A nuclear rotor with a frozen quasiparticle at spin 25/2: bounds from sums of squares

A rigid core with rotational constants a_k = 3, 2, 5 carries a fixed angular momentum j = (0, 0, 13/2). Its energy is Σ a_k (S_k − j_k)², less the constant 211.25. On the 26 states of S = 25/2, with [S_x, S_y] = iS_z,
H = 3 S_x² + 2 S_y² + 5 S_z² − 65 S_z.
Bound the lowest eigenvalue E.

Bounds are rounded outwards (lower ones down, upper ones up). Gaps and percentages come from the printed numbers, unless stated otherwise.

A coherent state along the unit vector n has ⟨S_x²⟩ = 150 n_x² + 6.25, so ⟨H⟩ = 450 n_x² + 300 n_y² + 750 n_z² − 812.5 n_z + 62.5. At n = (0, 0.43, √0.8151), E ≤ −4.25. At the unrounded minimum the curvatures of ⟨H⟩/S are 13.32 and 24.00, so harmonic fluctuations would lower its −4.253 by (√24.00 − √13.32)²/4, to −4.643 (uncertified). With m the projection on the unrounded best n, the states m = 23/2 and 21/2 lie 18.7 and 40.7 above m = 25/2, and |⟨25/2|H|21/2⟩| ≈ 3.85. Mixing m ≥ 21/2 gives E ≤ −4.648, m ≥ 17/2 gives E ≤ −4.840, m ≥ 9/2 gives E ≤ −5.254 and m ≥ −7/2 gives E ≤ −5.799.

Berezin–Lieb. H is an integral over coherent-state projectors, which resolve the identity, of a function found by S_x → 13.5 n_x and S_x² → 13.5·14 n_x² − 6.75. So E is at least that function's minimum on the sphere. The function is 567 n_x² + 378 n_y² + 945 n_z² − 877.5 n_z − 67.5. Adding −378 (n² − 1) and completing squares, E ≥ −67.5 + 378 − 438.75²/567 ≥ −29.01.

Real squares. Adding −2 times the Casimir S_x² + S_y² + S_z² = 168.75 gives H − 337.5 = S_x² + 3 S_z² − 65 S_z. Completing each square, E ≥ 337.5 − 32.5²/3 ≥ −14.59. Equality would need the sharp values S_x = 0 and S_z ≈ 10.8, against ΔS_x ΔS_y ≥ |⟨S_z⟩|/2 ≈ 5.4.

Complex squares are positive too, and bring in the commutators:
A = 1.01 S_x + 0.1 iS_y, A†A = 1.0201 S_x² + 0.01 S_y² − 0.101 S_z,
B = 3.01 S_z − 32.45, B†B = 9.0601 S_z² − 195.349 S_z + 1053.0025.
With −1.99 times the Casimir,
H − 335.8125 = 1.01 S_x² + 0.01 S_y² + 3.01 S_z² − 65 S_z = A†A/1.01 + B†B/3.01 + r S_y² − 32.45²/3.01,
where r = 0.01 − 0.1²/1.01 ≈ 9.9×10⁻⁵ > 0. So E ≥ 335.8125 − 32.45²/3.01 ≥ −14.03.

Diagonalization gives E ≤ −5.79942, which is about 1.55 below the best coherent state's −4.253. Gaps are shares of that 1.55. The ground state's unrounded moments give ⟨A†A/1.01⟩ ≈ 1.4, ⟨B†B/3.01⟩ ≈ 6.9 and ⟨r S_y²⟩ ≈ 0.0028. The harmonic estimate is too high by 75%. The best sums of squares of polynomials of degree d in the spin give these bounds, beside the (uncertified) moments of their dual solutions. Each row has its own certificate, which isn't printed, so d = 1 can beat the rounded squares above.
d | operators | E ≥ | gap | ⟨S_x²⟩ | ⟨S_y²⟩ | ⟨S_z²⟩ | ⟨S_z⟩ | time
1 | 4 | −14.01595 | 530% | 0.56 | 52.05 | 116.14 | 10.78 | 20 ms
2 | 9 | −5.85224 | 3.4% | 2.20 | 28.70 | 137.85 | 11.68 | 50 ms
3 | 16 | −5.80039 | 0.063% | 2.24 | 28.23 | 138.29 | 11.70 | 0.1 s
4 | 25 | −5.79943 | 0.00065% | 2.24 | 28.21 | 138.30 | 11.70 | 0.4 s
exact | – | −5.79943 | – | 2.23 | 28.21 | 138.30 | 11.70 | –

For other spins, with the linear terms multiplied by S/12.5, the energy, that scale and each method's gap are below. The row S = 25/2 uses the figures above, and the others unrounded ones.
S | E ≤ | scale | Berezin–Lieb | real squares | d = 1 | d = 2
3 | 5.37 | 0.331 | 2233% | 498% | 402% | ≤0.01%
6 | 6.46 | 1.05 | 1156% | 339% | 297% | 0.092%
25/2 | −5.79 | 1.55 | 1497% | 567% | 530% | 3.4%
25 | −87.98 | 0.911 | 5023% | 2233% | 2162% | 54%
50 | −490.96 | 0.728 | 12311% | 5817% | 5721% | 86%